Quantum bond vibrations in a C₇H₅⁺ skeleton with one four-membered ring and one five-membered ring

In a Su–Schrieffer–Heeger model without Coulomb terms, 6 π electrons in all, each of spin ½, move on 7 carbon atoms, bonded along 1–2–3–4–1, 2–7–6–5–3. The one-electron matrix h has −t on each of the 8 bonds, and each t is the coordinate of its own untruncated oscillator, with the potential (t − 1)²/κ and the quantum ω. In units of an unstrained bond's hopping, κ = 1 and ω = 0.1. Enclose the ground energy E, counted from the free oscillators' zero-point energy.

Bounds are rounded outwards (lower ones down, upper ones up), and both terms of a bond's energy are rounded so as to lower it. The tables' gaps come from the printed numbers.

At t = 1, det(x + h) = x(x³ + 2x² − x − 1)(x³ − 2x² − 3x + 5). The occupied Hückel levels are −2.377, −1.274, −0.802, which give −8.906. A Lewis structure that doubles 2–7, 3–4, 5–6, at t = 2, gives E ≤ −3·3 = −9.

At any geometry the electrons' energy is at least −tr|X| − μ, with X = h − μ, and tr|X| ≤ tr(A + XA⁻¹X)/2 for every matrix A > 0. That is quadratic in the t's, so H lies above a set of softened harmonic oscillators. For μ = 0 and a diagonal A, each atom adds −A/2. A bond gains −ct², with c the mean of 1/A on its two atoms, and its ground energy is −c/(1 − κc) + (ω/2)(√(1 − κc) − 1).
A = 2.5, as in McClelland's bound, gives E ≥ −7·1.25 − 8(0.6667 + 0.0113) = −14.174. Better, take A = 2.4 on the five atoms with two bonds and 2.8 on the two atoms with three bonds:
three bonds of type 2–2: c = 5/12, 1 − κc = 7/12, energy −0.7143 − 0.0119
four bonds of type 2–3: c = 65/168, 1 − κc = 103/168, energy −0.6311 − 0.0109
one bond of type 3–3: c = 5/14, 1 − κc = 9/14, energy −0.5556 − 0.01
So E ≥ −(5·2.4 + 2·2.8)/2 − 3·0.7262 − 4·0.642 − 1·0.5656 = −14.1122.

From above, relaxing the bonds to t = 1 + κp, with p the bond order, moves the levels to −3.61, −2.02, −1.60, at an elastic cost of 2.797. From the unrounded levels, that determinant gives E ≤ −11.654, and mixing in states with one phonon and one electron–hole pair gives E ≤ −11.691 (10 ms). The unrounded levels' HOMO–LUMO gap goes from 0.802 to 1.915. The tables give upper minus lower bound relative to the upper bound's gain over Hückel, here 2.785. The choice A = |X|, with μ at the Fermi level, makes the inequality exact at one geometry. At the relaxed one its diagonal is 2.03, 2.30, 2.30, 2.03, 2.15, 2.14, 2.15. The first two rows are worked above, and each later bound is a separate certificate with a full matrix A.
A | E ≥ | gap
a number | −14.174 | 89%
by number of bonds | −14.1122 | 87%
|X| with every t ≈ 1.55 | no bound: the oscillators are unstable | undefined
|X| at the relaxed geometry | −11.818 | 4.6%
optimized (50 ms) | −11.815 | 4.5%

At the relaxed geometry the comparison potential touches the true one and is convex, so for classical nuclei that geometry is the global minimum (to 10⁻⁶ in energy). The optimized A leaves frequencies of 0.37, 0.49, 0.54, 0.60, 0.64, 0.68, 0.73, 0.80 times ω. Against the determinant it loses 0.161, 1.7% of that in the potential's minimum and 98.3% in zero-point energy, while the phonon admixture gains 0.037. Uncertified:
bonds | Hückel p | relaxed t | mean t in the lower bound
1–2, 3–4 | 0.63 | 1.66 | 1.64
1–4 | 0.48 | 1.51 | 1.52
2–3 | 0.15 | 1.02 | 1.05
2–7, 3–5 | 0.66 | 1.66 | 1.64
5–6, 6–7 | 0.62 | 1.63 | 1.62

one change | range of relaxed t | E ≥, relaxed A | E ≥, optimized A | E ≤ | gap
ω = 0.03 | as above | −11.704 | −11.704 | −11.665 | 1.4%
ω = 0.3 | as above | −12.144 | −12.120 | −11.755 | 13%
ω = 0.5 | as above | −12.470 | −12.409 | −11.810 | 21%
ω = 1 | as above | −13.285 | −13.077 | −11.923 | 38%
κ = 0.1 | 1.01 to 1.07 | −9.199 | −9.199 | −9.181 | 6.5%
κ = 0.2 | 1.02 to 1.13 | −9.491 | −9.491 | −9.457 | 6.2%
κ = 0.3 | 1.03 to 1.20 | −9.782 | −9.782 | −9.734 | 5.8%
κ = 1.2 | 1.00 to 1.80 | −12.403 | −12.398 | −12.255 | 4.3%
κ = 1.5 | 0.95 to 2.00 | unstable | −13.278 | −13.107 | 4.1%